Is there a gap in a chain of 3 species with biased exchange?

Each site of an infinite chain has the states |0⟩, |1⟩, |2⟩, and H = Σhᵢ, where hᵢ acts on 2 consecutive sites as P₁ + P₂ + P₃, with orthogonal projectors on
P₁: |01⟩ − 2|10⟩
P₂: |02⟩ − 2|20⟩
P₃: |12⟩ − 4|21⟩
Bound Δ, the infimum of the positive spectrum over all finite defects and domain walls between zero-energy states.

All bounds are rounded outwards (lower ones down, upper ones up). The percentage after “at least” comes from the printed bounds, and is rounded down.

The moves conserve the counts N(1) and N(2). Up to period 3, the repeating patterns on which no term acts are 0, 1 and 2.

Upper bounds. H maps a finite defect in such patterns only to other shapes and positions of it, and any positive level among these is at least Δ (z is the Bloch phase per step, tried at ±1). A search of hundreds of defects for low levels gave these examples:
- …111 2 111… only hops, in steps of 1. On it 17H = 17 − 4z − 4z⁻¹. At z = 1 this is 9/17.
- …000 1 000… only hops, in steps of 1. On it 5H = 5 − 2z − 2z⁻¹. At z = 1 this is 1/5.

On 3 sites, h₁+h₂ splits the strings on which it acts into connected classes:
001 010 100 (and 3 more with this spectrum): [[1,−2,0], [−2,5,−2], [0,−2,4]]/5, eigenvalues 0, 3/5, 7/5
012 021 102 120 201 210: [[22,−20,−34,0,0,0], [−20,97,0,0,−34,0], [−34,0,85,−34,0,0], [0,0,−34,73,0,−20], [0,−34,0,0,85,−34], [0,0,0,−20,−34,148]]/85, eigenvalues 0, 3/5 (×2), 7/5 (×2), 2
112 121 211 (and 1 more with this spectrum): [[1,−4,0], [−4,17,−4], [0,−4,16]]/17, eigenvalues 0, 13/17, 21/17

Lower bounds. Let εₘ be the least nonzero level of m consecutive terms with open ends. Terms more than 1 apart commute, so their products are ≥ 0, and ‖h‖ ≤ 1. Squaring the block and adding its translates, as Knabe did, then gives Δ ≥ (mεₘ − 1)/(m − 1). A semidefinite program also finds a γ for which H² − γH splits into positive m-term pieces and positive distant products, so Δ ≥ γ.
m | largest matrix | εₘ ≥ | in the class of | Knabe | unknowns in the program | γ | seconds
2 | 6 | 3/5 | 001 | 1/5 | 3 | 0.200000 | 0.04
3 | 12 | 0.4343 | 0001 | 0.151 | – | not run | 0.01
4 | 30 | 0.3527 | 00001 | 0.136 | – | not run | 0.02
5 | 90 | 0.3071 | 000001 | 0.133 | – | not run | 0.2
6 | 210 | 0.2792 | 0000001 | 0.135 | – | not run | 0.2

A short certificate, checked exactly, is M = {h₁,h₂} + ΣᵢΣ_P aᵢ(P) Pᵢ ≥ 0, where h = ΣP:
projector | a₁, a₂ | 1 − Σa
P₁, P₂ | 2/5, 2/5 | 1/5
P₃ | 1/3, 7/15 | 1/5
The anticommutators have total weight 1 at distance 1, as in H², and farther terms commute and have products ≥ 0. So the translates of M add up to at most H² − (1/5)H, and Δ ≥ 1/5. On each class of connected states on which a term acts, M is
001 010 100 (and 3 more with this spectrum): [[2,−6,4], [−6,18,−12], [4,−12,8]]/25, eigenvalues 0 (×2), 28/25
012 021 102 120 201 210: [[167,−260,−336,204,120,0], [−260,1142,120,0,−786,204], [−336,120,918,−642,0,120], [204,0,−642,553,120,−580], [120,−786,0,120,918,−1092], [0,204,120,−580,−1092,2728]]/1275, characteristic polynomial x²(25x − 28)(5625x³ − 22050x² + 18155x − 234), eigenvalues 0 (×2), 0.0131, 28/25, 1.15, 2.75
112 121 211 (and 1 more with this spectrum): [[119,−536,240], [−536,2469,−1300], [240,−1300,1360]]/4335, eigenvalues 0, 0.120, 0.791

The certificate meets the last defect's level, so Δ = 1/5 exactly. The level ε₆ exceeds Δ by at least 39%.